Contact forces on a line: energy bounds for AAAABC with masses 1 : 1 : 1

Particles on a continuous line, at zero total momentum, have H = Σpᵢ²/2mᵢ − Σgᵢⱼ δ(xᵢ − xⱼ), with ħ = 1, masses m_A = 1, m_B = 1 and m_C = 1, and couplings g_AA = 0, g_AB = 3, g_AC = 2 and g_BC = 1. Like particles are bosons. Bound the bottom E of the spectrum of AAAABC, and test its stability.

Bounds given as decimals are rounded outwards (lower ones down, upper ones up), and decimal values of ε down. Percentages come from the printed numbers.

Pairs. If the kinetic energy is shared out as Σaᵢⱼpᵢⱼ², with pᵢⱼ conjugate to xᵢ − xⱼ, each attractive pair contributes at least −g²/4a. With μ the reduced mass, the naive a = 1/(10μ) drops the pairs' overall motion, and Hall and Post's a = (mᵢ + mⱼ)/(2μΣm) does not. Their optimized version also mixes spectators' momenta into each pᵢⱼ (particles are numbered alphabetically). Percentages are gaps to the best upper bound, relative to its size.
The attractive pairs AB, AC and BC get a = (1/5, 1/5, 1/5) and E ≥ 4 × (−45/4) + 4 × (−5) − 5/4 = −265/4 (234%), or a = (1/3, 1/3, 1/3) and E ≥ 4 × (−27/4) + 4 × (−3) − 3/4 = −159/4 (100%). With p₁₅ = (p₁ − p₅)/2 − (9/44)(p₂ + p₃ + p₄) − (5/44)p₆, p₁₆ = (p₁ − p₆)/2 − (3/25)(p₂ + p₃ + p₄) − (1/25)p₅ and p₅₆ = (p₅ − p₆)/2 + (3/40)(p₁ + p₂ + p₃ + p₄), the shares can be a = (0.64617, 0.46605, 0.21969), rounded down, and E ≥ −23.65 (19%).

Orderings. Cut space into the orderings of the particles, and split each contact's g into shares y and y′ for the two orderings that meet there. In one ordering, give the particles numbers u that step up by y from left to right. Completing the squares |∂ᵢΨ + 2mᵢuᵢΨ|², with Σmu shifted to 0, absorbs those shares and leaves the energy ε = −2[Σmu² − (Σmu)²/Σm], so E ≥ min ε. One choice is y = g/2. Another is Barta's, 2mᵢuᵢ = −∂ᵢ ln ψ for ψ = exp(−Σκᵢⱼ|xᵢ − xⱼ|) with κ = μg, and then ε is ψ's local energy. Mirror images are counted together.
Here κ = 0 (AA), 3/2 (AB), 1 (AC) and 1/2 (BC).
ordering | ε for y = g/2 | 2mu from ψ | its ε
AAAABC | −101/12 | −5/2, −5/2, −5/2, −5/2, 11/2, 9/2 | −151/4
AAAACB | −53/12 | −5/2, −5/2, −5/2, −5/2, 7/2, 13/2 | −159/4
AAABAC | −365/12 | −5/2, −5/2, −5/2, 5/2, 1/2, 9/2 | −91/4
AAABCA | −197/12 | −5/2, −5/2, −5/2, 5/2, 5/2, 5/2 | −75/4
AAACAB | −245/12 | −5/2, −5/2, −5/2, 3/2, −1/2, 13/2 | −127/4
AAACBA | −173/12 | −5/2, −5/2, −5/2, 3/2, 7/2, 5/2 | −79/4
AABAAC | −341/12 | −5/2, −5/2, −1/2, 1/2, 1/2, 9/2 | −67/4
AABACA | −175/4 | −5/2, −5/2, −1/2, 1/2, 5/2, 5/2 | −51/4
AABCAA | −221/12 | −5/2, −5/2, −1/2, 1/2, 5/2, 5/2 | −51/4
AACAAB | −221/12 | −5/2, −5/2, −1/2, −1/2, −1/2, 13/2 | −111/4
AACABA | −485/12 | −5/2, −5/2, −1/2, −1/2, 7/2, 5/2 | −63/4
ABAAAC | −245/12 | −5/2, −7/2, 1/2, 1/2, 1/2, 9/2 | −79/4
ABAACA | −127/4 | −5/2, −7/2, 1/2, 1/2, 5/2, 5/2 | −63/4
ACAAAB | −55/4 | −5/2, −5/2, −1/2, −1/2, −1/2, 13/2 | −111/4
BAAAAC | −77/12 | −13/2, 1/2, 1/2, 1/2, 1/2, 9/2 | −127/4
Halving is limited by AABACA, where u = (0, 0, 3/2, 3, 4, 5) and E ≥ −2[209/4 − (27/2)²/6] = −175/4 (120%). Barta's choice is limited by AAAACB, and gives E ≥ −159/4 (100%).

Best shares. Maximizing min ε, with y + y′ ≥ g at each contact, is a convex problem, whose solution is rounded here. The last column compares its multipliers with the orderings' probabilities in the best one-term trial state, each rounded so that they add up to 1.
ordering | y | ε | probability
AAAABC | 0, 0, 0, 2.8, −0.07 | −20.40 | 0.055 / 0.038
AAAACB | 0, 0, 0, 2.15, 1.07 | −20.37 | 0.043 / 0.029
AAABAC | 0, 0, 1.88, 0.2, 1.27 | −20.36 | 0.068 / 0.061
AAABCA | 0, 0, 2.17, 0.2, 0.73 | −20.42 | 0.079 / 0.086
AAACAB | 0, 0, 1.46, −0.15, 2.32 | −20.40 | 0.055 / 0.041
AAACBA | 0, 0, 1.7, 0.8, 0.68 | −20.35 | 0.072 / 0.076
AABAAC | 0, 1.05, 1.12, 0, 1.48 | −20.45 | 0.071 / 0.074
AABACA | 0, 1.24, 0.83, 0.78, 0.52 | −20.34 | 0.085 / 0.104
AABCAA | 0, 1.45, 0.5, 1.22, 0 | −20.39 | 0.084 / 0.102
AACAAB | 0, 0.86, 0.54, 0, 2.48 | −20.48 | 0.060 / 0.050
AACABA | 0, 1.02, 0.3, 1.55, 0.52 | −20.38 | 0.080 / 0.092
ABAAAC | 0.26, 1.95, 0, 0, 1.6 | −20.31 | 0.065 / 0.067
ABAACA | 0.39, 1.76, 0, 0.98, 0.4 | −20.37 | 0.080 / 0.094
ACAAAB | 0.3, 1.14, 0, 0, 2.61 | −20.38 | 0.058 / 0.050
BAAAAC | 2.74, 0, 0, 0, 1.7 | −20.44 | 0.045 / 0.036
So E ≥ −20.48, and with six decimals in y, E ≥ −20.39 (2.7%, 0.1 s).

Upper bounds. The state exp(−Σ c × gap between neighbours) is continuous if each rate c depends only on the two groups that the gap separates, and an ordering then has weight Π1/c, as does its mirror image.
Barta's ψ has c = 5/2 (A|AAABC), 13/2 (B|AAAAC), 9/2 (C|AAAAB), 5 (AA|AABC), 6 (AB|AAAC), 5 (AC|AAAB), 10 (BC|AAAA), 15/2 (AAA|ABC) and 11/2 (AAB|AAC), and the weighted mean of its ε gives E ≤ −19.07. Rates (3, 5.6, 4.2, 5.5, 6.1, 5.4, 8.7, 7.4, 6.1) give −19.73, and a sum of six such terms gives −19.85 (11 s).

Result. The same method bounds the fragments, whose energies are the break-up thresholds. For the whole cluster, −20.39 ≤ E ≤ −19.85. The thresholds obey E(AAABC) ≥ −14.60, E(AAAAB) ≥ −10.51, E(AABC) + E(AA) ≥ −9.19 and E(AAAB) + E(AC) ≥ −8.60, and the rest are no lower than the last, so AAAABC is stable by at least 5.2.